LiH³⁺ at a bond length of 10, lowest δ state: a lower bound from the local energy, built term by term

An electron moves around two fixed nuclei on the z axis: A, of charge 3, at z = −5, and B, of charge 1, at z = 5. Its distances are a from A and b from B. E is the lowest level with angular momentum 2 about the z axis. In atomic units, without the constant Coulomb energy between A and B,
  H = −∇²/2 + V, with V = −3/a − 1/b.
A large variational calculation gives E ≈ −0.596845 (computed), and the continuum for this symmetry starts at 0. The task is to prove a lower bound without a basis set.

The configurations are |a − b| ≤ 10 ≤ a + b. Let c = (a² + b² − 100)/(2ab), the cosine of the angle between the directions to A and B. The lowest state is unique and has no nodes beyond those that its symmetry forces, so it is χ times a function of a and b, where χ = (x + iy)². As ∇²χ = 0, ∇²(χf) = χΔf, where Δf = ∇²f + 2∇χ·∇f/χ. Then
  |∇a|² = 1, |∇b|² = 1, ∇a·∇b = c, Δa = 6/a, Δb = 6/b.

The local energy of φ = χ exp(−S) is
  W = Hφ/φ = V + ΔS/2 − |∇S|²/2.
For any state ψ of this form, integration by parts gives ⟨ψ|H − W|ψ⟩ = ∫|∇ψ − ψ∇φ/φ|²/2 ≥ 0, so E ≥ inf W (Barta's inequality). Here S must be finite inside the region. It may have cusps, but no kink across a surface, which would add a delta function to W. W is concave in the coefficients of S, so optimizing them is a convex problem with one constraint for each configuration, and only a few constraints are active. Adding a multiple of f to S changes W at the rate Δf/2 − ∇S·∇f. It can raise the best bound by at most its coefficient times the sum of these rates, weighted by the active constraints' Lagrange multipliers. Limits are for ε → 0⁺. Where W diverges, the constraint is that its leading coefficient is not negative, and the rates are those of that coefficient. The rates use the printed coefficients. Multipliers and optimized values are only computed. The multipliers add up to 1, apart from those where W diverges, and negligible ones are left out. “Proved” means that W ≥ the bound, with its denominators cleared, was verified rigorously for all configurations by Bernstein subdivision. Proved bounds are rounded down, and the gaps and their percentages come from the bounds and E as printed.

Start with S = αa + βb, for which
  W = 3(α − 1)/a + (3β − 1)/b − α²/2 − β²/2 − αβc.
With β = 0.334 and α = 1, E ≥ −0.89 is proved, which leaves a gap of 0.29 to the computed E.
At the optimum, the active constraints are:
  (1) a = 15, b = 5 (on the axis, on the side of B): W = −α²/2 − αβ − β²/2 + α/5 + 3β/5 − 2/5, multiplier 1
  (2) a = ε, b = 10 + ε (at A): εW → 3α − 3, multiplier 0.38
  (3) a = 10 + ε, b = ε (at B): εW → 3β − 1, multiplier 0.24
Constraint (1) lies on a = 10 + b, where
  W = (3β − 1)/b − (α + β)²/2 + 3(α − 1)/(10 + b).

Each new term comes from a scan of simple ones, with constants sized from the variational wave function. Every candidate in turn is added, with all the coefficients roughly optimized, and one is picked by how much of the gap it closes, with a penalty for a long Δf. The other candidates shown are sampled afterwards, favouring those that gain, but leaving out any that beat it or nearly tie. Pairs of the candidates shown are tried too, though some may be skipped. A pair is kept only if it looks clearly better than those tried that include the term picked and have no tiny coefficient. The search also tries dropping a term that it added earlier, or changing any constant in it. These tries are reported only when they are adopted.

Round 1. About 50 candidates are tried for a term γf, including these:
  f = ab/(5 + a + b), Δf = 6a/(b(5 + a + b)) + 6b/(a(5 + a + b)) + 2c/(5 + a + b) − 2a(4 + c)/(5 + a + b)² − 2b(4 + c)/(5 + a + b)² + 4ab(1 + c)/(5 + a + b)³.
  f = ln(15 − a + b), Δf = −6/(a(15 − a + b)) + 6/(b(15 − a + b)) + 2(c − 1)/(15 − a + b)².
  f = ln(30 − a + b), Δf = −6/(a(30 − a + b)) + 6/(b(30 − a + b)) + 2(c − 1)/(30 − a + b)².
  f = 1/(a + b), Δf = −6/(a(a + b)²) − 6/(b(a + b)²) + 4(1 + c)/(a + b)³.
  f = ln(10 + a + b), Δf = 5(2 + a + b)/(ab(10 + a + b)).
With all the coefficients optimized again:
  f | rates at (1), (2), (3) | weighted sum | best γ | bound
  ab/(5 + a + b) | −0.45, 2, 2 | 0.79 | 0.65 | −0.618
  ln(15 − a + b) | 0.08, −0.12, 0.6 | 0.18 | 2.1 | −0.599
  ln(30 − a + b) | 0.02, −0.075, 0.15 | 0.028 | 13 | −0.603
  1/(a + b) | 0.0052, −0.03, −0.03 | −0.013 | no gain (meaning under about 1% of what is left to gain)
  ln(10 + a + b) | −0.064, 0.15, 0.15 | 0.029 | no gain
Keep ln(15 − a + b), so that S = αa + βb + γ ln(15 − a + b).
With γ = 2.14, β = −0.063 and α = 1.093, E ≥ −0.5994 is proved, which leaves a gap of 0.0026.
At the optimum, the active constraints are:
  (1) a = 2.95, b = 10.37 (on the side of A): multiplier 0.99
  (2) a = 10.8, b = 2.7 (on the side of B): multiplier 0.01

Round 2. About 45 candidates are tried for a term δf, including these:
  f = ln(a + b), Δf = 6/(a(a + b)) + 6/(b(a + b)) − 2(1 + c)/(a + b)².
  f = ln(5 + a + b), Δf = 6/(a(5 + a + b)) + 6/(b(5 + a + b)) − 2(1 + c)/(5 + a + b)².
  f = ln(300 + a² + b²), Δf = 20(440 + a² + b²)/(300 + a² + b²)².
  f = ab/(100 + ab), Δf = −100(10000 − 700a² − 100ab − 700b² − 3a³b − 3ab³)/(ab(100 + ab)³).
  f = ln(13 + a − b), Δf = 6/(a(13 + a − b)) − 6/(b(13 + a − b)) + 2(c − 1)/(13 + a − b)².
  f = ln(30 + b²), Δf = 14/(30 + b²) − 4b²/(30 + b²)².
With all the coefficients optimized again:
  f | rates at (1), (2) | weighted sum | best δ | bound
  ln(a + b) | −0.0069, −0.012 | −0.0070 | −0.23 | −0.59770
  ln(5 + a + b) | −0.0036, −0.0076 | −0.0036 | −0.48 | −0.59754
  ln(300 + a² + b²) | 0.0030, −0.021 | 0.0028 | 0.70 | −0.59778
  ab/(100 + ab) | −0.0039, 0.021 | −0.0037 | −0.15 | −0.59881
  ln(13 + a − b) | −0.020, −0.056 | −0.020 | −0.014 | −0.59905
  ln(30 + b²) | −0.0053, 0.095 | −0.0043 | −0.29 | −0.59824
Some of their pairs, including the one that looked best, as δf + ηg:
  f | g | best δ, η | bound
  ln(5 + a + b) | ln(13 + a − b) | −0.48, −0.015 | −0.59726
  ln(300 + a² + b²) | ab/(100 + ab) | 1.0, 0.19 | −0.59740
  ab/(100 + ab) | ln(30 + b²) | −0.16, −0.33 | −0.59788
  ln(300 + a² + b²) | ln(30 + b²) | 0.73, −0.21 | −0.59699
Keep ln(300 + a² + b²) and ln(30 + b²), so that S = αa + βb + γ ln(15 − a + b) + δ ln(300 + a² + b²) + η ln(30 + b²).
With η = −0.207, δ = 0.73, γ = 2.756, β = −0.09576 and α = 1.11051, E ≥ −0.596992 is proved, which leaves a gap of 0.00015.
At the optimum, the active constraints are:
  (1) a = 4.1, b = 11.3 (on the side of A): multiplier 0.49
  (2) a = 2.86, b = 10.32 (on the side of A): multiplier 0.3
  (3) a = 3.1, b = 7.9 (on the side of A): multiplier 0.16
  (4) a = 0.8, b = 10.8 (on the axis, on the side of A): multiplier 0.05
Constraint (4) lies on a = b − 10, where
  W = (75β + 3γ − 25)/(25b) + 7δ/(200 − 10b + b²) − δ(b − 10)²/(2(200 − 10b + b²)²) − δb(b − 10)/(200 − 10b + b²)² − δb²/(2(200 − 10b + b²)²) + 7η/(30 + b²) − 2ηb²/(30 + b²)² + 3(25α − γ − 25)/(25(b − 10)) − (α + β + δ(b − 10)/(200 − 10b + b²) + δb/(200 − 10b + b²) + 2ηb/(30 + b²))²/2.

Round 3. About 25 candidates are tried for a term ζf, including these:
  f = (a − b)³, Δf = −18a²/b + 66a + 18b²/a − 66b − 12ac + 12bc.
  f = a², Δf = 14. It makes ε²W → −2ζ² at a = 1/ε + 10, b = 1/ε, so ζ = 0.
  f = 1/(a² + b²), Δf = −4(200 + 3a² + 3b²)/(a² + b²)³.
  f = ln(10 + a²), Δf = 14/(10 + a²) − 4a²/(10 + a²)².
  f = (a − b)⁶, Δf = 36(a − b)⁵/a − 36(a − b)⁵/b + 60(1 − c)(a − b)⁴.
  f = ln(1 + a), Δf = 6/(a(1 + a)) − 1/(1 + a)².
With all the coefficients optimized again:
  f | rates at (1), (2), (3), (4) | weighted sum | best ζ | bound
  (a − b)³ | −27.9, −28.2, −107, 1040 | 13 | 0.0000022 | −0.596980
  1/(a² + b²) | 0.00054, 0.00016, −0.0027, 0.0010 | −0.000069 | −0.42 | −0.596975
  ln(10 + a²) | −0.097, 0.019, 0.0031, 0.49 | −0.017 | −0.00087 | −0.596980
  (a − b)⁶ | 46000, 65000, 39000, −2100000 | −57000 | −0.00000000027 | −0.596982
  ln(1 + a) | −0.0752, −0.0224, −0.0281, 1.36 | 0.020 | 0.00082 | −0.596983
Keep 1/(a² + b²), so that S = αa + βb + γ ln(15 − a + b) + δ ln(300 + a² + b²) + η ln(30 + b²) + ζ/(a² + b²).
With ζ = −0.4, η = −0.24, δ = 0.73, γ = 2.785, β = −0.09266 and α = 1.11162, E ≥ −0.596978 is proved, which leaves a gap of 0.00013.
At the optimum, the active constraints are:
  (1) a = 4.3, b = 11.8 (on the side of A): multiplier 0.41
  (2) a = 3.3, b = 8.7 (on the side of A): multiplier 0.31
  (3) a = 2.9, b = 10.2 (on the side of A): multiplier 0.23
  (4) a = 0.8, b = 10.8 (on the axis, on the side of A): multiplier 0.05

Round 4. About 20 candidates are tried for a term κf, including these:
  f = ln(13 + a − b).
  f = ln(50 + a²), Δf = 14/(50 + a²) − 4a²/(50 + a²)².
  f = ab/(100 + ab).
  f = (a − b)⁶.
  f = ln(1 + a).
The rates are left out, because not all their weighted sums are reliable.
With all the coefficients optimized again:
  f | best κ | bound
  ln(13 + a − b) | 0.0015 | −0.596963
  ln(50 + a²) | −0.011 | −0.596955
  ab/(100 + ab) | 0.032 | −0.596950
  (a − b)⁶ | −0.00000000039 | −0.596963
  ln(1 + a) | 0.0014 | −0.596964
Keep ab/(100 + ab), so that S = αa + βb + γ ln(15 − a + b) + δ ln(300 + a² + b²) + η ln(30 + b²) + ζ/(a² + b²) + κab/(100 + ab).
With κ = 0.03, ζ = −0.6, η = −0.23, δ = 0.79, γ = 2.756, β = −0.09675 and α = 1.10758, E ≥ −0.596955 is proved, which leaves a gap of 0.00011.
At the optimum, the active constraints are:
  (1) a = 4.18, b = 11.54 (on the side of A): multiplier 0.51
  (2) a = 1.82, b = 10.14 (on the side of A): multiplier 0.3
  (3) a = 4, b = 8 (on the side of A): multiplier 0.19

Round 5. About 19 candidates are tried for a term νf, including these:
  f = b²/(30 + b²), Δf = 180(70 + b²)/(30 + b²)³.
  f = (a − b)³.
  f = (a − b)⁴, Δf = 24(a − b)³/a − 24(a − b)³/b + 24(1 − c)(a − b)².
  f = ln(1 + a).
  f = (a − b)⁵, Δf = 30(a − b)⁴/a − 30(a − b)⁴/b + 40(1 − c)(a − b)³.
The rates are left out, because not all their weighted sums are reliable.
With all the coefficients optimized again:
  f | best ν | bound
  b²/(30 + b²) | 0.17 | −0.596907
  (a − b)³ | −0.0000051 | −0.596941
  (a − b)⁴ | 0.00000023 | −0.596937
  ln(1 + a) | no gain
  (a − b)⁵ | −0.000000014 | −0.596935
Keep b²/(30 + b²), so that S = αa + βb + γ ln(15 − a + b) + δ ln(300 + a² + b²) + η ln(30 + b²) + ζ/(a² + b²) + κab/(100 + ab) + νb²/(30 + b²).
With ν = 0.17, κ = 0.056, ζ = 0.4, η = −0.288, δ = 0.837, γ = 2.631, β = −0.0893 and α = 1.10025, E ≥ −0.596909 is proved, which leaves a gap of 0.000064.

In all, S = 1.10025a − 0.0893b + 2.631 ln(15 − a + b) + 0.837 ln(300 + a² + b²) − 0.288 ln(30 + b²) + 0.4/(a² + b²) + 0.056ab/(100 + ab) + 0.17b²/(30 + b²)
gives E ≥ −0.596909. The gap is 0.022% of the first one, and 0.011% of the binding energy. Optimized, all the terms give −0.596907, and leaving out one that was added earlier would give:
  without ln(15 − a + b): −0.619
  without ln(300 + a² + b²): −0.59772
  without ln(30 + b²): −0.59724
  without 1/(a² + b²): −0.596917
  without ab/(100 + ab): −0.596975